Weighted clusters for the spin-1 XY model with single-ion anisotropy on the J₁–J₂ pyrochlore lattice, J = (1, 0.5), Δ = 0, D = −0.5

Spins 1 sit on the infinite J₁–J₂ pyrochlore lattice. Its 3D cell has four sites (A1 to A4), and A2(0,0,1) is A2 shifted by (0,0,1) cells. Each cell's 36 bonds form two symmetry classes:
class 1, J₁ = 1: A1–A2, A1–A2(0,0,1), A1–A3, A1–A3(1,0,0), A1–A4, A1–A4(0,1,0), A2–A3(1,0,0), A2–A3(0,0,−1), A2–A4(0,1,0), A2–A4(0,0,−1), A3–A4, A3–A4(−1,1,0) (first neighbours, making a connected net)
class 2, J₂ = 0.5: A1–A2(−1,0,0), A1–A2(0,−1,0), A1–A2(1,0,1), A1–A2(0,1,1), A1–A3(0,1,0), A1–A3(0,0,−1), A1–A3(1,−1,0), A1–A3(1,0,1), A1–A4(1,0,0), A1–A4(0,0,−1), A1–A4(−1,1,0), A1–A4(0,1,1), A2–A3, A2–A3(0,1,0), A2–A3(1,0,−1), A2–A3(1,−1,−1), A2–A4, A2–A4(1,0,0), A2–A4(0,1,−1), A2–A4(−1,1,−1), A3–A4(−1,0,0), A3–A4(0,1,0), A3–A4(−1,0,−1), A3–A4(0,1,1) (second neighbours, making a connected net)
H = Σ J (SˣᵢSˣⱼ + SʸᵢSʸⱼ + Δ SᶻᵢSᶻⱼ) + D Σ (Sᶻᵢ)² counts each bond once, with Δ = 0, D = −0.5 and ħ = 1. Bound the ground-state energy per site, e.

Bounds are rounded outwards (lower ones down, upper ones up), and the levels in the term-by-term sum down. Gaps and percentages come from the printed numbers.

Let t₁, t₂ be the means of ⟨SˣSˣ + SʸSʸ⟩ over each class, z₁, z₂ those of ⟨SᶻSᶻ⟩ over each class and q that of ⟨(Sᶻ)²⟩ over the sites. Then e = 3t₁ + 3t₂ − 0.5 q. One bond splits by its total Sᶻ, with levels ±√2, 0, −1, 1, 0 in class 1; ±√0.5, 0, −0.5, 0.5, 0 in class 2. (Sᶻ)² is 0 or 1. Term by term, e ≥ −3 × 1.4143 − 6 × 0.7072 − 0.5 = −8.9861.

Any state bounds e from above. These repeat a unit along the given cell vectors, perhaps with commuting or disjoint gates on top, so that interval arithmetic can evaluate them on the infinite lattice.
optimized unit | repeated by | e ≤
four unentangled spins | (1,0,0) (0,1,0) (0,0,1) | −2.2578
two 10-site clusters | (1,0,0) (1,−2,1) (0,1,2) | −2.3067
two 10-site clusters joined by six 3-site gates | (1,0,2) (1,−1,−1) (0,2,1) | −2.3257

For Anderson's cluster bound, spread one cell's total couplings, 12 for t₁, 12 for t₂, 0 for z₁, 0 for z₂ and −2 for q, over the matching terms in a cluster, to make an operator W. Averaged over its symmetry copies, ⟨W⟩ = 4e in the ground state, so e ≥ λ/4 for its lowest eigenvalue λ. The weights can be tuned, and other terms added with weights that cancel over equivalent places, since neither changes that average. These are five of 38 clusters tried with tuned weights, each the best trade-off of bound and simplicity in its size range, except IV, picked as a weaker contrast:
I, A1 with three of its 18 neighbours: A1, A2, A3, A4
II, a triangle with two of its 33 neighbours: A1, A2, A4, A3, A3(1,0,0)
III, a triangle with four of its 33 neighbours: A1, A2, A4, A3, A3(1,0,0), A2(0,−1,0), A4(0,0,−1)
IV, A1 with six of its 18 neighbours: A1, A2, A3, A4, A2(0,0,1), A3(1,0,0), A4(0,1,0)
V, a triangle with six of its 33 neighbours: A1, A2, A4, A3, A3(1,0,0), A2(0,−1,0), A4(0,0,−1), A3(0,0,−1), A3(1,−1,0)

The table has certified lower bounds on e, with the number of free weights in brackets. The gap is from a row's best bound to the best trial state's energy, relative to 1.9924, that state's depth below the infinite-temperature energy −1/3.
cluster | sites | bonds by class | equal weights | tuned weights | added pair terms | added three-site terms | gap | seconds
I | 4 | 4+2 | −4.0589 | −3.1905 (6) | −3.1377 (8) | −3.1336 (12) | 41% | 0.4
II | 5 | 6+3 | −3.5603 | −3.0062 (8) | −2.9962 (11) | −2.9802 (24) | 33% | 0.7
III | 7 | 8+8 | −3.2405 | −2.7478 (17) | −2.7377 (24) | −2.7093 (83) | 19% | 6
IV | 7 | 12+6 | −2.9209 | −2.8384 (3) | −2.8294 (4) | −2.8098 (9) | 24% | 2
V | 9 | 12+10 | −3.2887 | −2.6734 (24) | −2.6499 (46) | not run | 16% | 41
On V, tuned weights close 64% of the gap from −3.2887 and added pair terms 2.4%.

Number the sites of IV from 1 to 7. Each row's terms share its weight evenly.
for | terms | equal weight | mean in a ground state of that W | tuned weight
t₁ | 1–2, 1–3, 1–4, 1–5, 1–6, 1–7 | 6 | −0.221 | 7.32
t₁ | 2–6, 2–7, 3–4, 3–5, 4–5, 6–7 | 6 | −0.470 | 4.68
t₂ | 2–3, 2–4, 3–7, 4–6, 5–6, 5–7 | 12 | −0.544 | 12
z₁ | 1–2, 1–3, 1–4, 1–5, 1–6, 1–7 | 0 | −0.047 | −1.05
z₁ | 2–6, 2–7, 3–4, 3–5, 4–5, 6–7 | 0 | −0.106 | 1.05
z₂ | 2–3, 2–4, 3–7, 4–6, 5–6, 5–7 | 0 | −0.166 | 0
q | 1 | −2/7 | 0.282 | −0.77
q | 2, 3, 4, 5, 6, 7 | −12/7 | 0.540 | −1.23
Equal weights let t₁ be −0.470 on 2–6 but −0.221 on the equivalent 1–2. Tuning gives these two terms the weights 0.78 and 1.2, and both means become −0.204 in a mixture of the tuned W's lowest states. For total Sᶻ = 0, 1, 2, 3, 4, W's lowest levels are −11.3542, −11.3525, −10.9384, −10.1056, −8.8371, and no other sector goes below the least of them. With these rounded weights, interval Cholesky factorization proves W ≥ −11.3543, so e ≥ −2.8386. The table's −2.8384 comes from a separate certificate, with the weights tuned to seven decimals.

That optimum still tells apart operators that the lattice makes equivalent. Added terms equalize the set below.
added terms | mean beforehand | weight
(Sᶻ₁)²(Sᶻ₂)², (Sᶻ₁)²(Sᶻ₃)², (Sᶻ₁)²(Sᶻ₄)², (Sᶻ₁)²(Sᶻ₅)², (Sᶻ₁)²(Sᶻ₆)², (Sᶻ₁)²(Sᶻ₇)² | 0.343 | 1.96
(Sᶻ₂)²(Sᶻ₆)², (Sᶻ₂)²(Sᶻ₇)², (Sᶻ₃)²(Sᶻ₄)², (Sᶻ₃)²(Sᶻ₅)², (Sᶻ₄)²(Sᶻ₅)², (Sᶻ₆)²(Sᶻ₇)² | 0.311 | −1.96
The eight earlier weights are now 7.25, 4.75, 12, −1.15, 1.15, 0, −1.6, −0.4. With this rounding, W ≥ −11.3188, so e ≥ −2.8297, a gain of 0.0089. The table's −2.8294 comes from a separate certificate, with the weights tuned to seven decimals.

The best lower bound is the table's entry for V with added pair terms, whose certificate isn't printed. So −2.6499 ≤ e ≤ −2.3257, which is 0.0679 to 0.3921 below the unentangled state's −2.2578.
uncertified mean | optimum of cluster V | best trial state | difference × coefficient in e
t₁ | −0.3705 | −0.3625 | 0.0240
t₂ | −0.4299 | −0.3256 | 0.3129
z₁ | −0.0600 | −0.0226 | 0.0000
z₂ | −0.0708 | −0.0023 | 0.0000
q | 0.4971 | 0.5234 | −0.0132
The last column adds up to 0.3237, which differs from cluster V's gap of 0.3242 owing to rounding.

Retuning cluster III, without added terms, at other values of D gives these bounds, beside some of its uncertified means:
D | e ≥ | q
−1.1 | −3.0537 | 0.54
−0.9 | −2.9473 | 0.52
−0.7 | −2.8452 | 0.50
−0.3 | −2.6548 | 0.46
−0.1 | −2.5656 | 0.44
0.3 | −2.3991 | 0.40